An electron in a 60° sector with a harmonic potential: hypervirial bounds

In effective atomic units, H = −½∇² + 0.005r² acts in the 2D continuum region r < 6, 0 < φ < π/3, with ψ = 0 at r = 6 and ψ = 0 on the flat part of the boundary. Use moments of the density to locate E, the lowest level with the angular factor sin 3φ, and its force on the wall at r = R = 6, meaning −∂E/∂R at fixed potential. Levels are counted within that sector.

Bounds, including intermediate ones, are rounded outwards (lower ones down, upper ones up), and the e at which the search starts is rounded down. Gaps come from the printed numbers.

With r = 6x and e = 72E, u = √r × (radial function) obeys −u″ + Qu = eu, where Q = (35/4)/x² + (324/25)x². Let ∫u² dx = 1 and w = u′(1)². For g(0) = 0, the commutator with g∂ + ∂g gives ⟨Dg⟩ = g(1)w, where Dg = ½g‴ + 2(e − Q)g′ − Q′g. So
  g = x: w = 2e − (1296/25)⟨x²⟩
  g = x²: w = 4e⟨x⟩ − (35/2)⟨1/x⟩ − (1944/25)⟨x³⟩
  g = x³: w = 6e⟨x²⟩ − 32 − (2592/25)⟨x⁴⟩
  g = x⁴: w = 8e⟨x³⟩ − (81/2)⟨x⟩ − (648/5)⟨x⁵⟩
  g = x⁵: w = 10e⟨x⁴⟩ − 40⟨x²⟩ − (3888/25)⟨x⁶⟩
  g = x⁶: w = 12e⟨x⁵⟩ − (55/2)⟨x³⟩ − (4536/25)⟨x⁷⟩
  g = x⁷: w = 14e⟨x⁶⟩ − (5184/25)⟨x⁸⟩
  g = x⁸: w = 16e⟨x⁷⟩ + (91/2)⟨x⁵⟩ − (5832/25)⟨x⁹⟩
If Dg > 0 inside and g(1) ≤ 0, the two sides have opposite signs, so no level has that e. Dg is linear in e, so checking two energies excludes all between. The windows below are placed knowing the levels, from local-energy bounds.

Since 0.005r² ≥ 0, and the lowest level without it is at least 0.5653, E ≥ 0.5653. The search therefore starts at e = 40.

g = 21x − 171x² + 591x³ − 966x⁴ + 731x⁵ − 206x⁶ has g(1) = 0 and
  x·Dg = e(42x − 684x² + 3546x³ − 7728x⁴ + 7310x⁵ − 2472x⁶) + 5985/2 − 18912x + 39123x² − (758216/25)x³ + (474049/25)x⁴ − (1531872/25)x⁵ + (625968/5)x⁶ − (2842128/25)x⁷ + (934416/25)x⁸.
At e = 40 that is 5985/2 − 17232x + 11763x² + (2787784/25)x³ − (7253951/25)x⁴ + (5778128/25)x⁵ + (131568/5)x⁶ − (2842128/25)x⁷ + (934416/25)x⁸, which stays above 1.9 on 0 < x < 1, coming closest near x = 0.42.
At e = 41 that is 5985/2 − 17190x + 11079x² + (2876434/25)x³ − (7447151/25)x⁴ + (5960878/25)x⁵ + (119208/5)x⁶ − (2842128/25)x⁷ + (934416/25)x⁸, which stays above 1.2 on 0 < x < 1, coming closest near x = 0.69.
This excludes 40 ≤ e ≤ 41.

g = 21x − 199x² + 804x³ − 1681x⁴ + 1872x⁵ − 1051x⁶ + 234x⁷ has g(1) = 0 and
  x·Dg = e(42x − 796x² + 4824x³ − 13448x⁴ + 18720x⁵ − 12612x⁶ + 3276x⁷) + 6965/2 − 25728x + (136161/2)x² − (1899216/25)x³ + (2218837/50)x⁴ − (2083968/25)x⁵ + (1089288/5)x⁶ − (7278336/25)x⁷ + (4767336/25)x⁸ − (1213056/25)x⁹.
At e = 41 that is 6965/2 − 24006x + (70889/2)x² + (3045384/25)x³ − (25349563/50)x⁴ + (17104032/25)x⁵ − (1496172/5)x⁶ − (3920436/25)x⁷ + (4767336/25)x⁸ − (1213056/25)x⁹, which stays above 1.2 on 0 < x < 1, coming closest near x = 0.92.
At e = 42 that is 6965/2 − 23964x + (69297/2)x² + (3165984/25)x³ − (26021963/50)x⁴ + (17572032/25)x⁵ − (1559232/5)x⁶ − (3838536/25)x⁷ + (4767336/25)x⁸ − (1213056/25)x⁹, which stays above 0.34 on 0 < x < 1, coming closest near x = 0.69.
This excludes 41 ≤ e ≤ 42.

g = 10x − 149x² + 943x³ − 3183x⁴ + 6021x⁵ − 6353x⁶ + 3484x⁷ − 773x⁸ has g(1) = 0 and
  x·Dg = e(20x − 596x² + 5658x³ − 25464x⁴ + 60210x⁵ − 76236x⁶ + 48776x⁷ − 12368x⁸) + 5215/2 − 30176x + (257823/2)x² − (1206792/5)x³ + (9314687/50)x⁴ − (2444256/25)x⁵ + (3773453/10)x⁶ − (23409648/25)x⁷ + (28817208/25)x⁸ − (18061056/25)x⁹ + (4508136/25)x¹⁰.
At e = 55 that is 5215/2 − 29076x + (192263/2)x² + (349158/5)x³ − (60711313/50)x⁴ + (80344494/25)x⁵ − (38156347/10)x⁶ + (43657352/25)x⁷ + (11811208/25)x⁸ − (18061056/25)x⁹ + (4508136/25)x¹⁰, which stays above 0.22 on 0 < x < 1, coming closest near x = 0.73.
At e = 73 that is 5215/2 − 28716x + (170807/2)x² + (858378/5)x³ − (83628913/50)x⁴ + (107438994/25)x⁵ − (51878827/10)x⁶ + (65606552/25)x⁷ + (6245608/25)x⁸ − (18061056/25)x⁹ + (4508136/25)x¹⁰, which stays above 1.1 on 0 < x < 1, coming closest near x = 0.46.
This excludes 55 ≤ e ≤ 73.

Local-energy bounds show that the lowest level is the only one between e = 42 and 55, with the next Δ ≈ 53.7 higher. For each degree of g, linear programs extend chains of excluded windows inwards from those two values until the steps become small, each aimed part of the way to the known level and checked exactly. On what is left, any g with g(1) = 1 puts w between the extremes of Dg.
degree | new windows | e ≥ | e ≤ | gap/Δ | w ≥ | w ≤ | seconds
4 | 0 | 42 | 55 | 0.24 | 59 | 88 | 0.07
6 | 0 | 42 | 55 | 0.24 | 60 | 88 | 0.09
8 | 7 | 44.9 | 48.5 | 0.067 | 66.3 | 73.8 | 0.2
10 | 10 | 46.46 | 46.92 | 0.0086 | 69.55 | 70.51 | 0.4
12 | 11 | 46.609 | 46.652 | 8.0e-4 | 69.860 | 69.949 | 0.5
14 | 12 | 46.6341 | 46.6371 | 5.6e-5 | 69.9117 | 69.9181 | 0.8
The best of these give 0.647695 ≤ E ≤ 0.647738, and the force w/(2R³) = w/432 lies between 0.161832 and 0.161848.

The eigenfunction has e ≈ 46.64, ⟨x⟩ ≈ 0.6577 and ⟨x²⟩ ≈ 0.4505 (uncertified), so the first relation reads w ≈ 93.28 − 23.35 ≈ 69.9.